Critical couplings of the tail 1/r⁶ with interior 2/r − 1 in four dimensions, from Birman–Schwinger traces

In the continuum in four dimensions, H = −∇² − g v(r) (ħ = 1, mass ½), with v(r) = 2/r − 1 for r < 1 and v(r) = 1/r⁶ beyond. Bound states with ℓ = 0 appear at couplings g₁ < g₂ < …. Bound the first two from the sums Tₙ = Σⱼ gⱼ⁻ⁿ, then repeat for ℓ = 1 and for ℓ = 2.

Bounds are rounded outwards (lower ones down, upper ones up). Percentages come from the printed numbers.

At zero energy and r < 1 the radial function is f, with f″ + 3f′/r = −g v f and f(0) = 1, and for r > 1 the decaying radial function is h/r², with h″ − h′/r = −g v h and h(∞) = 1. They match when the Jost function D(g) = f h + (f′h − f h′)/2, at r = 1, vanishes. In f = Σ(−g)ⁿfₙ and h = Σ(−g)ⁿhₙ, each order multiplies by v and then turns r^p into r^(p+2)/((p + 2)(p + 4)) inside, and r^(−p) into r^(2−p)/((p − 2)p) outside. With D = Σ(−g)ⁿdₙ:

f₁ = 2r/3 − r²/8 and h₁ = 1/(24r⁴), so at r = 1, f₁ = 13/24, f₁′ = 5/12, h₁′ = −1/6
d₁ = 3/4 + 1/8 = 7/8 = 0.875
f₂ = r²/6 − 11r³/180 + r⁴/192 and h₂ = 1/(1920r⁸), so at r = 1, f₂ = 319/2880, f₂′ = 41/240, h₂′ = −1/240
d₂ = 113/576 + 11/144 + 1/384 = 317/1152 ≈ 0.2751736
f₃ = r³/45 − 13r⁴/1080 + 103r⁵/50400 − r⁶/9216 and h₃ = 1/(322560r¹²), so at r = 1, f₃ = 58643/4838400, f₃′ = 13589/483840, h₃′ = −1/26880
d₃ = 1507/57600 + 401/23040 + 7/4608 + 1/46080 = 10393/230400 ≈ 0.04510851
d₄ ≈ 0.004560520, d₅ ≈ 0.0003135888, d₆ ≈ 0.00001564013

Decimals are shown rounded, and later steps use unrounded values. D is the determinant Π(1 − g/gⱼ) of a positive kernel, so T₁ = d₁, T₂ = d₁T₁ − 2d₂, and so on by Newton's identities:

T₂ = 49/64 − 317/576 = 31/144 ≈ 0.2152778
T₃ = 217/1152 − 2219/9216 + 10393/76800 = 199/2400 ≈ 0.08291667
T₄ = 1393/19200 − 9827/165888 + 72751/1843200 − 4942699/270950400 ≈ 0.03454118
T₅ ≈ 0.01469540, T₆ ≈ 0.006292675

Positivity means Tₙ^(−1/n) < g₁ < Tₙ₋₁/Tₙ. By Bonferroni's inequalities, the first zero of D cut off at order n is a lower bound for odd n and an upper one for even n. A validated node count gives 2.327963 < g₁ < 2.327964, and brackets give each printed bound's relative error, from the middle of that interval.

n | Tₙ^(−1/n) | Tₙ₋₁/Tₙ | zero at order n
1 | 1.14 (51%) | none | 1.14 (51%)
2 | 2.15 (7.6%) | 4.07 (75%) | none
3 | 2.293 (1.5%) | 2.60 (12%) | 1.96 (16%)
4 | 2.3196 (0.36%) | 2.401 (3.1%) | 2.63 (13%)
5 | 2.3257 (0.097%) | 2.351 (0.99%) | 2.312 (0.69%)
6 | 2.32734 (0.027%) | 2.3354 (0.32%) | 2.3295 (0.066%)

Four traces also define a 2×2 Ritz problem, (T₁ − gT₂)(T₃ − gT₄) = (T₂ − gT₃)², or g² − 22.06484g + 46.73450 = 0. Its roots G₁ ≈ 2.37333 and G₂ ≈ 19.692 give g₁ ≤ 2.374, 1.6 times closer than T₃/T₄, and g₂ ≤ 19.7. Taking G₂⁻⁴ ≈ 6.65×10⁻⁶ out of T₄ raises that trace's bound from 2.31961 to g₁ ≥ 2.31972, which removes 1.3% of its error. Taking G₁⁻² ≈ 0.17753 out of T₂ gives g₂ ≥ 5.14, which is 25% below the node count's g₂ ≈ 6.8274.

For ℓ = 1, the divisors are (p + 2)(p + 6) and (p − 2)(p + 2), and D = f h + (f′h − f h′)/4:
f₁ = 2r/5 − r²/12 and h₁ = 1/(32r⁴), so at r = 1, f₁ = 19/60, f₁′ = 7/30, h₁′ = −1/8
d₁ = 3/8 + 1/16 = 7/16 = 0.4375
f₂ = r²/15 − 17r³/630 + r⁴/384 and h₂ = 1/(3072r⁸), so at r = 1, f₂ = 341/8064, f₂′ = 211/3360, h₂′ = −1/384
d₂ = 167/2880 + 83/3840 + 1/1024 = 3713/46080 ≈ 0.08057726
f₃ = 2r³/315 − 19r⁴/5040 + 649r⁵/907200 − r⁶/23040 and h₃ = 1/(589824r¹²), so at r = 1, f₃ = 3371/1036800, f₃′ = 5287/725760, h₃′ = −1/49152
d₃ = 909/179200 + 4043/1290240 + 121/368640 + 1/147456 = 24489/2867200 ≈ 0.008541085
d₄ ≈ 0.0005974060
T₂ = 49/256 − 3713/23040 = 697/23040 ≈ 0.03025174
T₃ = 4879/368640 − 25991/737280 + 73467/2867200 = 3877/1075200 ≈ 0.003605841
T₄ ≈ 0.0015775553 − 0.0024376019 + 0.0037367249 − 0.0023896242 ≈ 0.0004870541
Then g² − 60.04303g + 382.4090 = 0, so 6.73 ≤ g₁ ≤ 7.25 and, from T₃, 10.0 ≤ g₂ ≤ 52.9.

For ℓ = 2, the divisors are (p + 2)(p + 8) and (p − 2)(p + 4), and D = f h + (f′h − f h′)/6:
f₁ = 2r/7 − r²/16 and h₁ = 1/(40r⁴), so at r = 1, f₁ = 25/112, f₁′ = 9/56, h₁′ = −1/10
d₁ = 1/4 + 1/24 = 7/24 ≈ 0.2916667
f₂ = r²/28 − 23r³/1512 + r⁴/640 and h₂ = 1/(4480r⁸), so at r = 1, f₂ = 2669/120960, f₂′ = 323/10080, h₂′ = −1/560
d₂ = 221/8064 + 67/6720 + 1/1920 = 191/5040 ≈ 0.03789683
f₃ = r³/378 − 5r⁴/3024 + 1109r⁵/3326400 − r⁶/46080 and h₃ = 1/(967680r¹²), so at r = 1, f₃ = 69389/53222400, f₃′ = 1691/591360, h₃′ = −1/80640
d₃ = 4307/2419200 + 15283/14515200 + 23/188160 + 1/322560 = 30061/10160640 ≈ 0.002958573
d₄ ≈ 0.0001576299
T₂ = 49/576 − 191/2520 = 187/20160 ≈ 0.009275794
T₃ = 187/69120 − 191/17280 + 30061/3386880 = 149/282240 ≈ 0.0005279195
T₄ = 149/967680 − 35717/101606400 + 30061/34836480 − 16913119/26824089600 = 133549/3832012800 ≈ 0.00003485088
Then g² − 118.1939g + 1524.240 = 0, so 13.01 ≤ g₁ ≤ 14.8 and, from T₃, 16.6 ≤ g₂ ≤ 103.5.

In these two cases node counts give g₁ ≈ 6.8408 and 13.450, and g₂ ≈ 13.968 and 23.257, so g₂/g₁ goes from 2.93 to 2.04 and 1.73. Bargmann's 1/T₁ now falls short of g₁ by 67% and 75%, and T₂^(−1/2) by 16% and 23%. These intervals don't order the second ℓ = 0 level and the first ℓ = 2 level, which the node count puts at g ≈ 6.8274 and 13.450.